Counting the levels of a spiked oscillator

In the continuum in three dimensions, H = −∇² + V(r) (ħ = 1, mass ½), with V(r) = r² + 0.1/√r. For E = 14, 10 and 7, limit the number N(ℓ) of levels below E with angular momentum ℓ, and the total Σ(2ℓ + 1)N(ℓ).

Limits and their constants are rounded outwards to the digits shown (lower ones down, upper ones up), before being turned into whole counts. The tables' limits and the percentages come from the printed numbers.

In t = ln r, N(ℓ) counts the levels of −d²/dt² − q below −λ², where λ = ℓ + ½ and q = r²(E − V). At E = 14, q = −0.1r^(3/2) + 14r² − r⁴, which peaks at r ≈ 2.6 and vanishes at 0.0000510 and 3.73. As q ≤ 48.58 ≤ 7.5², only ℓ ≤ 6 can count (Hardy). Each nodal interval needs its own share of ∫q₊^p dt, where q₊ = max(q, 0) (Bargmann for p = 1, otherwise Glaser–Martin–Grosse–Thirring):
∫q₊ dt ≈ 48.518, times 1/2, gives N ≤ 24.26/λ
∫q₊² dt ≈ 1571.4, times 3/16, gives N ≤ 294.7/λ³
∫q₊⁴ dt ≈ 2542100, times 945/8192, gives N ≤ 293300/λ⁷
Solvable wells in t, with y ∝ r^b, give both limits. Morse's c + A(2y − y²) has ⌈(√A − √(λ² − c))/|b| − ½⌉ levels. A negative count means none. Interval arithmetic proves:
(a) Aimed at ℓ = 0, y = (r/2.6)² allows q ≥ −0.01 + 47(2y − y²), so N ≥ ⌈2.927 − √(λ² + 0.01)/2⌉.
(b) Aimed at ℓ = 0, y = (r/2.7)² allows q ≤ 51(2y − y²), so N ≤ ⌈3.071 − λ/2⌉.
The table has the three integral limits that depend on λ, which are to be rounded down, and the lettered ones, which are to be rounded up. Then come the range that all the limits prove, and the true N from a validated node count.
ℓ | p=1 | p=2 | p=4 | (a) | (b) | proved | N
0 | 48.6 | 2360 | 37600000 | 2.67 | 2.83 | 3 | 3
1 | 16.2 | 87.4 | 17200 | 2.17 | 2.33 | 3 | 3
2 | 9.71 | 18.9 | 481 | 1.67 | 1.83 | 2 | 2
3 | 6.94 | 6.88 | 45.6 | 1.17 | 1.33 | 2 | 2
4 | 5.40 | 3.24 | 7.85 | 0.67 | 0.83 | 1 | 1
5 | 4.42 | 1.78 | 1.93 | 0.17 | 0.33 | 1 | 1
6 | 3.74 | 1.08 | 0.60 | −0.33 | −0.17 | 0 | 0
The total is exactly 3 + 9 + 10 + 14 + 9 + 11 = 56. For ℓ ≤ 6, Bargmann alone allows 311, and all the integrals 221. Numerically, as λ rises from ½, N drops at λ ≈ 1.96, 3.97 and 5.97. These have Σλ ≈ 11.90 and Σλ³ ≈ 282.9, which are 49% and 96% of their Lieb–Thirring limits, 24.26 and 294.7.

At E = 10, q = −0.1r^(3/2) + 10r² − r⁴, which peaks at r ≈ 2.2 and vanishes at 0.000100 and 3.15. As q ≤ 24.67 ≤ 5.5², only ℓ ≤ 4 can count. The integrals are about 24.626, 405.09 and 169030, so N ≤ 12.32/λ, 75.96/λ³ and 19500/λ⁷.
(a) Aimed at ℓ = 0, y = (r/2.2)² allows q ≥ −0.02 + 24(2y − y²), so N ≥ ⌈1.949 − √(λ² + 0.02)/2⌉.
(b) Aimed at ℓ = 0, y = (r/2.3)² allows q ≤ 0.01 + 26(2y − y²), so N ≤ ⌈2.050 − √(λ² − 0.01)/2⌉.
ℓ | p=1 | p=2 | p=4 | (a) | (b) | proved | N
0 | 24.7 | 608 | 2500000 | 1.68 | 1.81 | 2 | 2
1 | 8.22 | 22.6 | 1150 | 1.19 | 1.31 | 2 | 2
2 | 4.93 | 4.87 | 31.95 | 0.69 | 0.81 | 1 | 1
3 | 3.52 | 1.78 | 3.04 | 0.19 | 0.31 | 1 | 1
4 | 2.74 | 0.84 | 0.53 | −0.31 | −0.19 | 0 | 0
The total is exactly 2 + 6 + 5 + 7 = 20.

At E = 7, q = −0.1r^(3/2) + 7r² − r⁴, which peaks at r ≈ 1.9 and vanishes at 0.000204 and 2.63. As q ≤ 12 ≤ 3.5², only ℓ ≤ 2 can count. The integrals are about 11.96405, 95.721 and 9445.7, so N ≤ 5.983/λ, 17.95/λ³ and 1090/λ⁷.
(a) Aimed at ℓ = 0, y = (r/1.8)² allows q ≥ −0.01 + 11(2y − y²), so N ≥ ⌈1.158 − √(λ² + 0.01)/2⌉.
(b) Aimed at ℓ = 0, y = (r/1.9)² allows q ≤ 13(2y − y²), so N ≤ ⌈1.303 − λ/2⌉.
ℓ | p=1 | p=2 | p=4 | (a) | (b) | proved | N
0 | 11.97 | 144 | 140000 | 0.90 | 1.06 | 1–2 | 1
1 | 3.99 | 5.32 | 63.8 | 0.40 | 0.56 | 1 | 1
2 | 2.40 | 1.15 | 1.79 | −0.10 | 0.06 | 0–1 | 0
The total, 4, is bracketed by 1 + 3 = 4 and 2 + 3 + 5 = 10.